Relaxation rate of a birth–death process with division

A count n = 0, 1, 2, … rises by one at rate b(n) = 4 + n (inflow + division) and falls by one at rate d(n) = 0.1n(n − 1)(n − 2) + n²/(n² + 4) (three-body loss + sigmoidal predation). Bound the generator's gap Δ, with no cut-off on n.

Bounds are rounded outwards (lower ones down, upper ones up), and the constant B in Hardy's inequality is rounded up. Percentages come from the printed bounds.

For any observable f, the differences f(n+1) − f(n) decay under a tridiagonal matrix whose row n is −d(n), a(n) = b(n) + d(n+1), −b(n+1). Constants drop out, so its lowest level is Δ. A positive trial vector with successive ratios v(n) gives Chen's Barta-type bound Δ ≥ inf κ(n), κ = a(n) − d(n)/v(n−1) − b(n+1)v(n).
With v = 1, κ = (3n⁶ + 3n⁵ + 11n⁴ − 23n³ − 54n² − 60n − 160)/[10(n² + 2n + 5)(n² + 4)], and runs −0.8, −0.7, −27/130, 59/65, 2.66, 5.04, …. Its least value is at n = 0, and gives no bound.

From π(n+1)/π(n) = b(n)/d(n+1), the equilibrium π runs 0.00012, 0.0024, 0.024, 0.112, 0.246, 0.287, 0.200, 0.091, 0.029, 0.0068, …, with median 5. Hardy's inequality gives Δ ≥ 1/(4B), where B is the largest product of a tail's probability and the resistance Σ1/(πb) between it and the median. From the unrounded π, the largest on each side are 0.00012103 × 2156.9 for n ≤ 0 and 0.32840 × 0.38767 for n ≥ 6. So Δ ≥ 1/(4 × 0.262) ≥ 0.954.

To force κ ≥ x, take p(n) = b(n+1)v(n) from the pivots p(n) = a(n) − x − b(n)d(n)/p(n−1):
n | b | d | a | p at x = 2.99, rounded down | at 3, up
0 | 4 | 0 | 4.2 | 1.21 | 1.2
1 | 5 | 0.2 | 5.5 | 1.68 | 1.67
2 | 6 | 0.5 | 474/65 | 2.51 | 2.5
3 | 7 | 84/65 | 10.2 | 3.6 | 3.59
4 | 8 | 3.2 | 431/29 | 4.76 | 4.74
5 | 9 | 199/29 | 21.9 | 5.93 | 5.88
6 | 10 | 12.9 | 1692/53 | 7.18 | 6.99
7 | 11 | 1162/53 | 3871/85 | 8.96 | 8.04
8 | 12 | 2936/85 | 1077/17 | 14.1 | 8.8
9 | 13 | 873/17 | 2235/26 | – | 7.1
10 | 14 | 1897/26 | 113.968 | – | −32.8
As p(8) ≥ b(9), continue with v = 1. Then κ(9 + j) − 2.99 ≥ (30j⁶ + 1650j⁵ + 37611j⁴ + 454068j³ + 3053709j² + 10799492j + 15574840)/[100(j² + 20j + 104)(j² + 18j + 85)] ≥ 0, so Δ ≥ 2.99. The pivot −32.8 shows that a finite block has a level at or below 3, so Δ ≤ 3.

The same two tests, with x optimized:
pivots kept | tail v | Δ ≥ | Δ ≤ | width over the best upper bound | seconds
2 | 1 | none | 3.66 | – | 0.2
3 | 1 | none | 3.43 | – | 0.2
5 | 1 | 1.83 | 3.18 | 45% | 0.2
7 | 1 | 2.943 | 3.033 | 3.0% | 0.2
9 | 1 | 2.9942 | 2.9975 | 0.11% | 0.2
10 | 1 | 2.99530 | 2.99574 | 0.015% | 0.2
12 | 1 | 2.99543 | 2.99545 | <0.001% | 0.2

So 2.99543 ≤ Δ ≤ 2.99545, a width of under 0.001% of the upper bound. Hardy reaches 32% of that bound. The test function n has ⟨b⟩/Var n ≈ 8.950/1.925, about 1.55 times that bound (uncertified).